Pairing of 28 active spin-½ atoms in shells of a 2:1 prolate trap: quasi-spin bounds

The model keeps six levels at ε = 0, 1, 2, 3, 4, 5 (in model units), with room for Ω = 1, 1, 3, 3, 6, 6 time-reversed pairs. All 28 spin-½ atoms are paired (seniority 0). With p_j pairs in level j, and S₊ = Σ S_j₊ creating a pair in any state,
H = 2 p₂ + 4 p₃ + 6 p₄ + 8 p₅ + 10 p₆ − G S₊S₋, G = 0.15.
Bound the lowest energy E in this sector.

Bounds are rounded outwards (lower ones down, upper ones up), and the terms that go into them to the safe side. Gaps come from the printed numbers, unless stated otherwise.

The levels are quasi-spins 1/2, 1/2, 3/2, 3/2, 3, 3, with S_j₊S_j₋ = p_j(Ω_j − p_j + 1). The Fermi sea p = (1, 1, 3, 3, 6, 0) gives E ≤ 80 − 0.15·(1·1 + 1·1 + 3·1 + 3·1 + 6·1) = 77.9. The total quasi-spin is ≤ 10, so its Casimir gives S₊S₋ ≤ 14·7 = 98 and E ≥ 80 − 0.15·98 = 65.3. The state φ that attains 98 fills each level to 7/10, and has energy (7/10)·140 − 14.7 ≤ 83.300.

Schur complement. The state φ draws 14 of 20 places without replacement, so its energy variance is (14·6/19)·[1144/20 − (140/20)²] ≤ 36.2527. Orthogonal to φ the quasi-spin is ≤ 9, so S₊S₋ ≤ 13·6 and H ≥ 80 − 0.15·78 = 68.3. The lower root of (83.3 − E)(68.3 − E) = 36.2527 gives E ≥ 66.182.

Pair vibrations (RPA). Close the lowest five levels, with 14 pairs and energy 80. Let b = S_j₋/√Ω_j above and S_j₊/√Ω_j below. Then b†b is at most the number of excitations and [b, b†] ≤ 1, so Bogoliubov's sum of squares for true bosons, if stable, still bounds H from below. Give the bosons the coupling 0.072, and bound the other 0.078 of G by the Casimir. The modes solve
1/z + 1/(z − 2) + 3/(z − 4) + 3/(z − 6) + 6/(z − 8) + 6/(10 − z) = 1/0.072.
At z = 8.9628 the left side is at most 0.111573 + 0.143621 + 0.604498 + 1.012556 + 6.231824 + 5.784806 < 1/0.072, so this chemical potential is stable, and the roots below that are ≤ 0.0632, 2.0627, 4.1949, 6.2157 and 8.9628. Their shifts from the closed levels give the zero-point energy, so E ≥ 80 − (0.0632 − 0) − (2.0627 − 2) − (4.1949 − 4) − (6.2157 − 6) − (8.9628 − 8) − 0.078·98 ≥ 70.856.

Barta. No off-diagonal element of H is positive, so E is at least the least local energy Hψ/ψ of any ψ > 0. With the amplitude Π x_j^p_j on each placement of the 14 pairs, Hψ/ψ = Σ 2ε_j p_j − G[14 + (Σ p_j/x_j)(Σ (Ω_j − p_j) x_j)]. For x = 1, 0.818, 0.638, 0.482, 0.303, 0.133, the five lowest of the 193 fillings p and the highest are
(1, 1, 3, 3, 6, 0): 80 − 0.15·(14 + 32.9508·0.798) ≥ 73.955
(1, 1, 3, 3, 0, 6): 92 − 0.15·(14 + 58.2616·1.818) ≥ 74.012
(1, 1, 3, 0, 3, 6): 98 − 0.15·(14 + 61.9385·2.355) ≥ 74.020
(1, 1, 0, 0, 6, 6): 110 − 0.15·(14 + 67.1373·3.36) ≥ 74.062
(1, 0, 1, 0, 6, 6): 112 − 0.15·(14 + 67.4822·3.54) ≥ 74.066
(0, 0, 3, 3, 6, 2): 98 − 0.15·(14 + 45.7659·2.35) ≥ 79.767
So E ≥ 73.955.

Cauchy–Schwarz. Here the hole ordering S₊S₋ = S₋S₊ + 8 does better. With weights w = 0.0154, 0.0194, 0.0784, 0.1203, 0.3444, 0.4221 of sum 1, S₋S₊ ≤ Σ S_j₋S_j₊/w_j, so H ≥ Σ f_j(p_j) − 1.2 with convex f_j:
f₁ = −(0.15/0.0154)(p + 1)(1 − p), increments 9.740
f₂ = 2 p − (0.15/0.0194)(p + 1)(1 − p), increments 9.732
f₃ = 4 p − (0.15/0.0784)(p + 1)(3 − p), increments 2.087, 5.913, 9.740
f₄ = 6 p − (0.15/0.1203)(p + 1)(3 − p), increments 4.753, 7.247, 9.741
f₅ = 8 p − (0.15/0.3444)(p + 1)(6 − p), increments 6.258, 7.129, 8.000, 8.871, 9.742, 10.613
f₆ = 10 p − (0.15/0.4221)(p + 1)(6 − p), increments 8.579, 9.289, 10.000, 10.711, 11.421, 12.132
The 14 smallest increments end at 9.741 (next: 9.742) and give p = (1, 1, 3, 3, 4, 2), so E ≥ 0 + 2 + 12 + 18 + 27.6445 + 15.7356 − 1.2 ≥ 74.180.

The projected BCS state (S₁₊ + 0.8 S₂₊ + 0.6 S₃₊ + 0.4 S₄₊ + 0.21 S₅₊ + 0.085 S₆₊)¹⁴|0⟩/14! has a squared norm of about 1.99×10⁻¹¹, the t¹⁴ coefficient of (1 + t) (1 + 0.64 t) (1 + 0.36 t)³ (1 + 0.16 t)³ (1 + 0.0441 t)⁶ (1 + 0.007225 t)⁶. It has ⟨p⟩ ≈ 0.987, 0.980, 2.89, 2.77, 4.55, 1.82 and, from unrounded values, Σ 2ε_j⟨p_j⟩ ≤ 84.73729 and ⟨S₊S₋⟩ ≥ 63.46553, so E ≤ 84.73729 − 0.15·63.46553 ≤ 75.2175. Barta's least and greatest local energies Hψ/ψ for a converged ψ > 0 (193 components, 30 ms) give 75.1997 ≤ E ≤ 75.1998, with ⟨p⟩ ≈ 0.987, 0.980, 2.89, 2.77, 4.59, 1.78. That upper bound is a gain of 2.7002 on the sea, of which this projected state misses 0.66%.

The column G = 0.15 gives the gap from each lower bound above to 75.1998, as a share of that gain. The other two use their own gains, and retuned, unrounded bounds.
method | G = 0.0375 | G = 0.15 | G = 0.6 | time
Casimir | 6264% | 367% | 43% | <1 ms
Schur | 8575% | 334% | 20% | <1 ms
bosons | 6.1% | 161% | 28% | 0.2 s
Barta | 387% | 46% | 1.9% | 60 ms
Cauchy–Schwarz | 0.65% | 38% | 28% | 0.2 s